Handy–Bessis bounds for a linear rotor in the potential −25 cos θ + 8 cos³θ, with M = 1

A linear rigid rotor at an angle θ to a field has H = J² + V, with V = −25 cos θ + 8 cos³θ, in units of its rotational constant. Its angular momentum about the field is M = 1, and J is not truncated. Bound the lowest level of this sector, E₀.

Bounds, including derived ones, are rounded outwards (lower ones down, upper ones up). Widths and widening factors come from the printed numbers.

Let z = cos θ, with a prime for d/dz. The lowest state has no node, so μₜ = ∫zᵗ Gψ dz, with G = (1 − z²)^(1/2), are the moments of a positive measure. For a test function Gh, (H − E)Gh = GR with
  R = (z² − 1)h″ + 4zh′ + (8z³ − 25z + 2 − E)h.
At E = E₀, ∫GRψ dz = 0. Taking h = zᵗ gives
  8μₜ₊₃ − 25μₜ₊₁ + [(t + 1)(t + 2) − E]μₜ − t(t − 1)μₜ₋₂ = 0
With μ₀ = 1, in terms of E, μ₁ and μ₂,
  μ₃ = −0.25 + 0.125E + 3.125μ₁
  μ₄ = −0.75μ₁ + 0.125Eμ₁ + 3.125μ₂
  μ₅ = (−34 + 25E + 625μ₁ − 96μ₂ + 8Eμ₂)/64
  μ₆ = (40 − 22E + E² − 602μ₁ + 50Eμ₁ + 625μ₂)/64

Their Hankel matrix must be positive, also when weighted by 1 − z². For instance,
  μ₂μ₄ − μ₃² = (−4 + 4E − E² + 100μ₁ − 50Eμ₁ − 625μ₁² − 48μ₁μ₂ + 8Eμ₁μ₂ + 200μ₂²)/64 ≥ 0
Where that fails, some h has R > 0, which the integral above forbids at E₀. At E = −8.4,
  h = z³ + 1.7z² + 0.8z + 0.35
  h′ = 3z² + 3.4z + 0.8
  h″ = 6z + 3.4
  R = 8z⁶ + 13.6z⁵ − 18.6z⁴ − 11.3z³ + 14.68z² − 3.23z + 0.24
R is positive for −1 < z < 1, with minimum 0.038 at z ≈ 0.138. As h > 0 too, the local energy E + R/h exceeds E, and E₀ > −8.4 (Barta).
At E = −7.4,
  h = −z³ − 2z² − 1.3z − 0.2
  h′ = −3z² − 4z − 1.3
  h″ = −6z − 4
  R = −8z⁶ − 16z⁵ + 14.6z⁴ + 21z³ − 6.3z² − 6.42z + 2.12
R is positive for −1 < z < 1, with minimum 0.065 at z ≈ 0.405. Here h changes sign at z ≈ −0.220. Kept only where h < 0, so that hR < 0, the test function is a trial state of energy below E, so E₀ < −7.4.
At E = −8,
  h = z⁵ − 0.5z⁴ − 3.2z³ − 3z² − 2.2z − 0.57
  h′ = 5z⁴ − 2z³ − 9.6z² − 6z − 2.2
  h″ = 20z³ − 6z² − 19.2z − 6
  R = 8z⁸ − 4z⁷ − 50.6z⁶ + 38.5z⁵ + 43.4z⁴ − 39.16z³ + z² + 2.65z + 0.3
R is positive for −1 < z < 1, with minimum 0.056 at z ≈ 0.565. Here h changes sign at z ≈ −0.389, so E₀ < −8.
The table has the best bounds found as more moments are used, each with an exactly checked h. Diagonalization guides the search for E. The interval's width is relative to the first excitation energy in this sector, E₁ − E₀ ≈ 11.3.

moments up to | matrix size | E₀ | width | seconds
z⁴ | 3 | [−13.2, 2.1] | 1.4 | 0.03
z⁶ | 4 | [−8.36, −7.6] | 0.067 | 0.02
z⁸ | 5 | [−8.183, −8.02] | 0.014 | 0.02
z¹⁰ | 6 | [−8.1395, −8.1331] | 5.7×10⁻⁴ | 0.03
z¹² | 7 | [−8.13556, −8.13529] | 2.4×10⁻⁵ | 0.03
z¹⁴ | 8 | [−8.135398, −8.135380] | 1.6×10⁻⁶ | 0.04
z¹⁶ | 9 | [−8.1353907, −8.1353906] | 8.8×10⁻⁹ | 0.05

With moments up to z⁶: leaving out the matrix weighted by 1 − z² widens the interval to [−11.4, 14.1], by a factor of 34.

Let E* be the lowest level for M = 2. With test functions (1 − z²) h,
  R = (z² − 1)h″ + 6zh′ + (8z³ − 25z + 6 − E)h
  8μₜ₊₃ − 25μₜ₊₁ + [(t + 2)(t + 3) − E]μₜ − t(t − 1)μₜ₋₂ = 0
  μ₃ = −0.75 + 0.125E + 3.125μ₁
  μ₄ = −1.5μ₁ + 0.125Eμ₁ + 3.125μ₂
  μ₅ = (−134 + 25E + 625μ₁ − 160μ₂ + 8Eμ₂)/64
At E = −1.8,
  h = z³ + 2z² + 1.3z + 0.52
  h′ = 3z² + 4z + 1.3
  h″ = 6z + 4
  R = 8z⁶ + 16z⁵ − 14.6z⁴ − 14.04z³ + 11.1z² − 1.06z + 0.056
R is positive for −1 < z < 1, with minimum 0.029 at z ≈ 0.0536. Also h > 0, so E* > −1.8.
At E = −1.4,
  h = z⁵ − 4z³ − 5z² − 4z − 1.28
  h′ = 5z⁴ − 12z² − 10z − 4
  h″ = 20z³ − 24z − 10
  R = 8z⁸ − 57z⁶ + 17.4z⁵ + 68z⁴ − 30.84z³ − 7z² + 2.4z + 0.528
R is positive for −1 < z < 1, with minimum 0.028 at z ≈ 0.460. Here h changes sign at z ≈ −0.536, so E* < −1.4.
Moments up to z¹⁶ put E* in [−1.5582613, −1.5582612], and E* − E₀ in [6.5771293, 6.5771295].